Bosons with frustrated hopping on the kagome lattice at filling 1

Each site of the infinite kagome lattice (corner-sharing triangles) holds any number of bosons, n = b†b. A site has 4 neighbours.
H = Σ_⟨ij⟩ K_ij + Σ u_i, with K_ij = b_i†b_j + h.c. and u = 3n(n − 1).
Bound e, the lowest energy per site at mean density ⟨n⟩ = 1.

Bounds and percentage ranges are rounded outwards (lower ends down, upper ends up). Gaps and other percentages come from the printed numbers.

Anderson's bound writes H as a sum of overlapping cluster Hamiltonians h, each at least its lowest level. Single bonds need no chemical potential here. Each h conserves N = Σ n, so small N can be diagonalized (levels at or near the minimum are rounded down, to certified floors). For the tail of large N, h is bounded by a sum of one-site floors, since ±K_ij ≤ n_i + n_j.
A bond has h = K₁₂ + ¼(u₁ + u₂). On |0, 2⟩, |1, 1⟩, |2, 0⟩ it is [3/2, √2, 0; √2, 0, √2; 0, √2, 3/2]. For N = 0…3 the lowest levels are 0, −1, −1.3861, −1.041. For whole n the floor is 0.75n² − 1.75n ≥ 0.6n − 1.7 on each end, so h ≥ 0.6N − 3.4, which is at least −1 from N = 4 on. So e ≥ 2 × (−1.3861) ≥ −2.773.

For the star of bonds around a site, let h be 0.59u − 0.35n at the centre, plus the mean of 0.41u + 0.35n + 2K over its 4 neighbours. For N = 0…10 the lowest levels are 0, −1.155, −1.702, −2.044, −2.226, −2.2563, −2.13, −1.849, −1.415, −0.833, −0.1. For whole n the floor is 1.77n² − 4.12n ≥ 0.7n − 3.05 on the centre and 0.3075n² − 0.72n ≥ 0.7n − 1.61 on each of 4 tips, so h ≥ 0.7N − 9.49, which is at least −1.79 from N = 11 on. The stars add up to H, so e ≥ −2.2563 ≥ −2.257.

Trial states bound e from above. The best Gutzwiller product of one-site states that was found has probabilities P(0), P(1), … ≈ 0.142, 0.721, 0.133, 0.004, <0.001, … with |⟨b⟩| = 0.80; its phases are optimized over a 3-site cell. From its unrounded amplitudes, on-site energy 0.8772 and hopping −1.2798 give e ≤ −0.402. Products of clusters of 2 sites, holding 1/4 of the bonds, give −0.456. Those of 3 sites, holding 1/2 of the bonds, give −0.503.

In the table, a cluster's bonds first have equal weights within a class, each with its share of its ends. Then each u, n and bond gets its own weight. The chemical potential is optimized for every entry. Sectors up to the listed N are certified one by one. A star's rim is the bonds among its tips. An asterisk means that the tail's floor is reached, so a higher N could do better. Gaps from the reweighted bounds to −0.503 are relative to T = 1.19, the size of the hopping energy in the cluster product.
clusters | sites | N ≤ | states in the largest sector | e ≥ (equal) | e ≥ (reweighted) | gap | seconds
bonds | 2 | 24 | 25 | −2.773 | −2.773 | 191% | 0.1
pairs of adjacent bonds | 3 | 7 | 36 | −2.490 | −2.473 | 166% | 0.2
triangles | 3 | 7 | 36 | −1.124 | −1.124 | 52% | 0.05
stars | 5 | 10 | 1001 | −2.266 | −2.257 | 147% | 2
stars with their rims | 5 | 12 | 1820 | −1.026* | −0.969* | 39% | 6

For the stars with their rims, leaving the weights of n, of u or of the bonds unoptimized gives −1.009, −1.016 or −1.022. With all weights free, also making equivalent sites agree on every P(n) up to n = 4 gives −0.957. Thus −0.957 ≤ e ≤ −0.503, and the Gutzwiller bound is too high by 8.4% to 47% of T.

With the hopping scaled by s, using reweighted stars with their rims:
s | e ≥ | Gutzwiller e ≤ | its largest |⟨b⟩|
1/4 | −0.086 | 0.000 | 0
1/2 | −0.310 | 0.000 | 0
3/4 | −0.613 | −0.124 | 0.67
5/4 | −1.340 (limited by the tail) | −0.749 | 0.86
3/2 | −1.746 (limited by the tail) | −1.133 | 0.89
2 | −2.616 (limited by the tail) | −1.967 | 0.93
As e is concave in s, the true hopping energy at s = 1 is at least (−2.616 + 0.503)/1 = −2.113 and at most (−0.503 + 0.086)/0.75 = −0.556.